Bound states of a tree with eight attractive vertices and one lead

The wires are AB, AC, BD, BE, EF, EG, FH, GI, HJ, IK, IL, JM of length 1. A half-infinite lead starts at E. A continuous ψ has the energy ∫ψ′² + Σαψ(vertex)², with α = −1 at A, D, F, H, J, K, L and M; α = 0 at B, E and I; α = 2 at C and G. Count the levels λ = −κ² below the continuum, and bound them.

Bounds on λ and κ are rounded outwards (lower ones down, upper ones up), and for the supersolution κ coth κℓ is rounded down and κ/sinh κℓ up. Percentages and factors come from the printed bounds, and are rounded up.

For given vertex values, named after the vertices, the least energy is approached with ψ linear on the wires and nearly constant on the leads:

A² + 3B² + 3C² + 3E² + F² + 4G² + H² + 3I² + J² − 2AB − 2AC − 2BD − 2BE − 2EF − 2EG − 2FH − 2GI − 2HJ − 2IK − 2IL − 2JM
= 3(C − A/3)² + (2/3)(A − 3B/2)² + (3/2)(B − 2D/3 − 2E/3)² − (2/3)(D + E)² + 3(E − F/3 − G/3)² + (2/3)(F − G/2 − 3H/2)² + (7/2)(G − H/7 − 2I/7)² − (4/7)(H + I/4 + 7J/4)² + (11/4)(J + I/11 − 4M/11)² − (4/11)(M − I/4)² + (11/4)(I − 4K/11 − 4L/11)² − (4/11)(K + L)².

With four negative squares, there are exactly four negative levels. Only twelve squares appear, so there is also a bounded solution at exactly zero energy.

Cutting every wire at its midpoint lowers all levels, and forcing ψ = 0 at a vertex's neighbours raises the lowest. Either way, each attractive vertex is left at the centre of a star, whose κ solves one equation.

vertex | cut star | pinned star
A, F, H, J | κ[2 tanh(κ/2)] = 1, κ ≤ 1.044 | unbound: Σ1/ℓ = 2 ≥ 1
D, K, L, M | κ[tanh(κ/2)] = 1, κ ≤ 1.544 | unbound: Σ1/ℓ = 1 ≥ 1

So λ₁ ≥ −2.39. No pinned star binds, though the network does.

For given vertex values, the least energy plus κ²∫ψ² is a quadratic form. Its matrix Q has the diagonal α + κ×(leads) + Σκ coth κℓ and the off-diagonals −κ/sinh κℓ. At κ = 1.2, (κ coth κℓ, κ/sinh κℓ) is (1.439, 0.795) for ℓ = 1. Rounded down and applied to (2, 2, 1, 4, 3, 14, 1, 30, 1, 56, 2, 2, 102), Q gives

A: 1.878×2 − 0.795×(2 + 1) = 1.371
B: 4.317×2 − 0.795×(2 + 4 + 3) = 1.479
C: 3.439×1 − 0.795×2 = 1.849
D: 0.439×4 − 0.795×2 = 0.166
E: 5.517×3 − 0.795×(2 + 14 + 1) = 3.036
F: 1.878×14 − 0.795×(3 + 30) = 0.057
G: 4.878×1 − 0.795×(3 + 1) = 1.698
H: 1.878×30 − 0.795×(14 + 56) = 0.69
I: 4.317×1 − 0.795×(1 + 2 + 2) = 0.342
J: 1.878×56 − 0.795×(30 + 102) = 0.228
K: 0.439×2 − 0.795×1 = 0.083
L: 0.439×2 − 0.795×1 = 0.083
M: 0.439×102 − 0.795×56 = 0.258

Such a positive vector with no negative row (a supersolution) makes Q positive semidefinite, so λ₁ ≥ −1.44. In general Q has one negative pivot for each level below −κ². Take the pivots from A to M.

At κ = 1.196 they are 1.87, 3.97, 3.07, 0.276, 5.25, 1.75, 4.74, 1.51, 4.18, 1.45, 0.285, 0.204, 0.00084, and at 1.195 the negative one is M's −0.00080, so −1.4305 ≤ λ₁ ≤ −1.4280.
At κ = 1.069 they are 1.71, 3.66, 2.90, 0.163, 4.71, 1.56, 4.55, 1.26, 3.91, 1.16, 0.178, 0.0013, −0.248, and at 1.068 the negative ones are L's −0.00078 and M's −0.23, so −1.1428 ≤ λ₂ ≤ −1.1406.
At κ = 0.903 they are 1.52, 3.27, 2.67, 0.016, 0.874, 0.638, 2.43, −0.287, 4.12, 3.76, 0.051, −0.802, 0.109, and at 0.902 the negative ones are G's −0.53, L's −0.88 and M's −0.25, so −0.8155 ≤ λ₃ ≤ −0.8136.
At κ = 0.395 they are 1.10, 2.29, 1.87, −0.434, 3.61, 0.840, 3.76, −0.053, 3.02, 18.4, −0.275, 0.113, 0.0019, and at 0.394 the negative ones are D's −0.44, H's −0.055, K's −0.28 and M's −1.5×10⁻⁵, so −0.15603 ≤ λ₄ ≤ −0.15523.

Against those upper bounds, κ² of the deepest cut stars overstates the binding energies by at most 67%, a factor of 2.1, a factor of 3.0 and a factor of 16, and the supersolution, with κ set just above the numerical ground state's, overstates the first by at most 0.85%.